Exactly solvable pieces for the spin-1/2 Heisenberg model on the diamond-decorated diamond lattice, J = (1, 1/2)

Spins 1/2 sit on the infinite diamond lattice with every bond replaced by a bonded pair of sites, each joined to both its ends. Its 3D cell has ten sites (A1, A2, B1 to B8), and B1(0,−1,0) is B1 shifted by (0,−1,0) cells. Each cell's 20 bonds form two symmetry classes:
class 1, J₁ = 1: A1–B1, A1–B2, A1–B3, A1–B4, A1–B5, A1–B6, A1–B7, A1–B8, A2–B1(0,−1,0), A2–B2, A2–B3(−1,0,0), A2–B4, A2–B5(0,−1,0), A2–B6(−1,0,0), A2–B7(0,0,1), A2–B8(0,0,1) (making a connected net)
class 2, J₂ = 1/2: B1–B5, B2–B4, B3–B6, B7–B8 (making dimers)
H = Σ J Sᵢ·Sⱼ counts each bond once, with ħ = 1. Bound the ground-state energy per site, e.

Decimal bounds are rounded outwards (lower ones down, upper ones up). Gaps and percentages come from the printed numbers.

Let cₖ be the mean of ⟨S·S⟩ over class k. The classes have 8/5 and 2/5 bonds per site, so e = (8/5)c₁ + (1/5)c₂. An operator inequality on a small piece, averaged over its symmetry copies, constrains c₁ and c₂ in any state. Minimizing e under such constraints gives a lower bound. A piece's sites are numbered as listed, and a sum of spins shares its letter with its quantum number.

Single bonds allow −3/4 ≤ c₁, c₂ ≤ 1/4, so e ≥ −27/20, with the optimum c = (−3/4, −3/4).

Stars.
(a) On the three-arm star {B1, A1, B5, A2(0,1,0)}, K = S₂+S₃+S₄ and T = S₁+K give S₁·K = (1/2)T(T+1) − (1/2)K(K+1) − 3/8, with minimum −5/4 at (K, T) = (3/2, 1) (next −3/4 at (1/2, 0), then 1/4 at (1/2, 1)). Its bonds 1–2, 1–4 (class 1) and 1–3 (class 2) give 2c₁ + c₂ ≥ −5/4, which the last optimum's −9/4 violates.
(b) On the eight-arm star {A1, B1, B2, B3, B4, B5, B6, B7, B8}, K = S₂+…+S₉ and T = S₁+K give S₁·K = (1/2)T(T+1) − (1/2)K(K+1) − 3/8, with minimum −5/2 at (K, T) = (4, 7/2) (next −2 at (3, 5/2), then −3/2 at (2, 3/2)). Its eight bonds of class 1 give 8c₁ ≥ −5/2, which the last optimum's −6 violates.
By (a) and (b), e = (1/5)(2c₁ + c₂) + (3/20)(8c₁) ≥ −1/4 − 3/8 = −5/8, now at c = (−5/16, −5/8).

Simplices.
(c) On the triangle {A1, B1, B5}, T = S₁+S₂+S₃ gives S₁·S₂ + S₁·S₃ + S₂·S₃ = (1/2)T(T+1) − 9/8, with minimum −3/4 at T = 1/2 (next 3/4 at 3/2). Its bonds 1–2, 1–3 (class 1) and 2–3 (class 2) give 2c₁ + c₂ ≥ −3/4, which the last optimum's −5/4 violates.
By (b) and (c), e = (3/20)(8c₁) + (1/5)(2c₁ + c₂) ≥ −3/8 − 3/20 = −21/40, now at c = (−5/16, −1/8).

Complete multipartite pieces.
(d) On the square {A1, A2, B2, B4} (opposite corners first), K = S₁+S₂, L = S₃+S₄ and T = K+L give K·L = (1/2)T(T+1) − (1/2)L(L+1) − (1/2)K(K+1), with minimum −2 at (K, L, T) = (1, 1, 0) (next −1 at (1, 1, 1)). Its four bonds of class 1 give 4c₁ ≥ −2, which the last optimum's −5/4 satisfies.
They gain nothing, as c = (−5/16, −1/8) still satisfies the one inequality kept for these pieces.

Pieces with weighted inner bonds.
(e) On the four-triangle windmill {A1, B1, B5, B2, B4, B3, B6, B7, B8}, K = S₂+S₃, L = S₄+S₅, M = S₆+S₇, N = S₈+S₉, P = K+L+M+N and T = S₁+P give 2S₁·P + S₈·S₉ + S₆·S₇ + S₄·S₅ + S₂·S₃ = T(T+1) − P(P+1) + (1/2)N(N+1) + (1/2)M(M+1) + (1/2)L(L+1) + (1/2)K(K+1) − 15/4, with minimum −4 at (K, L, M, N, P, T) = (0, 0, 0, 1, 1, 1/2), (0, 0, 1, 1, 2, 3/2), (0, 1, 1, 1, 3, 5/2) and (1, 1, 1, 1, 4, 7/2) (next −3), up to swapping like groups of sites. Its eight class-1 and four class-2 bonds, counted with their weights, give 16c₁ + 4c₂ ≥ −4, which the last optimum's −11/2 violates.
By (b) and (e), e = (1/10)(8c₁) + (1/20)(16c₁ + 4c₂) ≥ −1/4 − 1/5 = −9/20, now at c = (−5/16, 1/4).

Trial states give upper bounds.
Put B1, B2, B3, B4, B5, B6, B7 and B8 down and A1 and A2 up in every cell. Then 16 of 16 and 0 of 4 bonds are antiparallel, so c = (−1/4, 1/4) and e ≤ −7/20 = −0.35.
On each antiparallel bond, with i up and j down, now apply exp(−2iθ SˣᵢSʸⱼ), and write s = sin θ, u = cos θ. These gates commute, and a partner of spin S shortens a site's mean spin by u^(2S). Summing 2S over a site's partners gives m = 8 (A1, A2) and 2 (B1, B2, B3, B4, B5, B6, B7, B8). With g = uᵐ⁻¹, a gated bond's ⟨S·S⟩ is multiplied by gᵢgⱼ + s(gᵢ + gⱼ), and any other's by u^(2S) for each partner that its ends don't share:
  c₁ = −(1/4)u⁸ − (1/4)su − (1/4)su⁷
  c₂ = 1/4
At s = 0.21, c ≈ (−0.3049, 0.25) and e ≤ −0.4378.

Each row keeps the pieces above it, except in the last column. Gaps run from the exact fractions above to the −0.4378 of the gated state, relative to its magnitude.
pieces added | inequalities kept for these pieces (the strongest for each left side) | e ≥ | gap | e ≥ from these and single bonds
single bonds | 4 | −1.3500 | 208% | −1.3500
stars | 3 | −0.6250 | 43% | −0.6250
simplices | 1 | −0.5250 | 20% | −0.7500
complete multipartite pieces | 1 | −0.5250 | 20% | −0.9500
pieces with weighted inner bonds | 12 | −0.4500 | 2.8% | −0.4500
The last column also rests on:
  for simplices, e = (3/5)(−c₂) + (4/5)(2c₁ + c₂) ≥ −3/20 − 3/5 = −3/4
  for complete multipartite pieces, e = (1/5)c₂ + (2/5)(4c₁) ≥ −3/20 − 4/5 = −19/20
  for pieces with weighted inner bonds, e = (1/5)(−c₂) + (1/10)(16c₁ + 4c₂) ≥ −1/20 − 2/5 = −9/20
Of the inequalities kept in all rows together, twelve aren't printed above, as no bound in the table needs them.

So −0.4500 ≤ e ≤ −0.4378. The gated state leaves slack 0.0608 in (b) and 0.1216 in (e). Multiplied by 1/10 and 1/20, that is 50% and 50% of the gap of 0.0122. With e ≤ −0.4378, the inequalities above force −0.313 ≤ c₁ ≤ −0.297; c₂ ≥ 0.189. Separable pairs have c₁ ≥ −1/4, so there are entangled bonds in class 1.

Varying J₂ alone needs no new inequality. The bound is then a broken line:
J₂ | optimal c | e ≥
0 to 1 | (−5/16, 1/4) | −1/2 + (1/10)J₂
1 to 2 | (−1/8, −1/2) | −1/5 − (1/5)J₂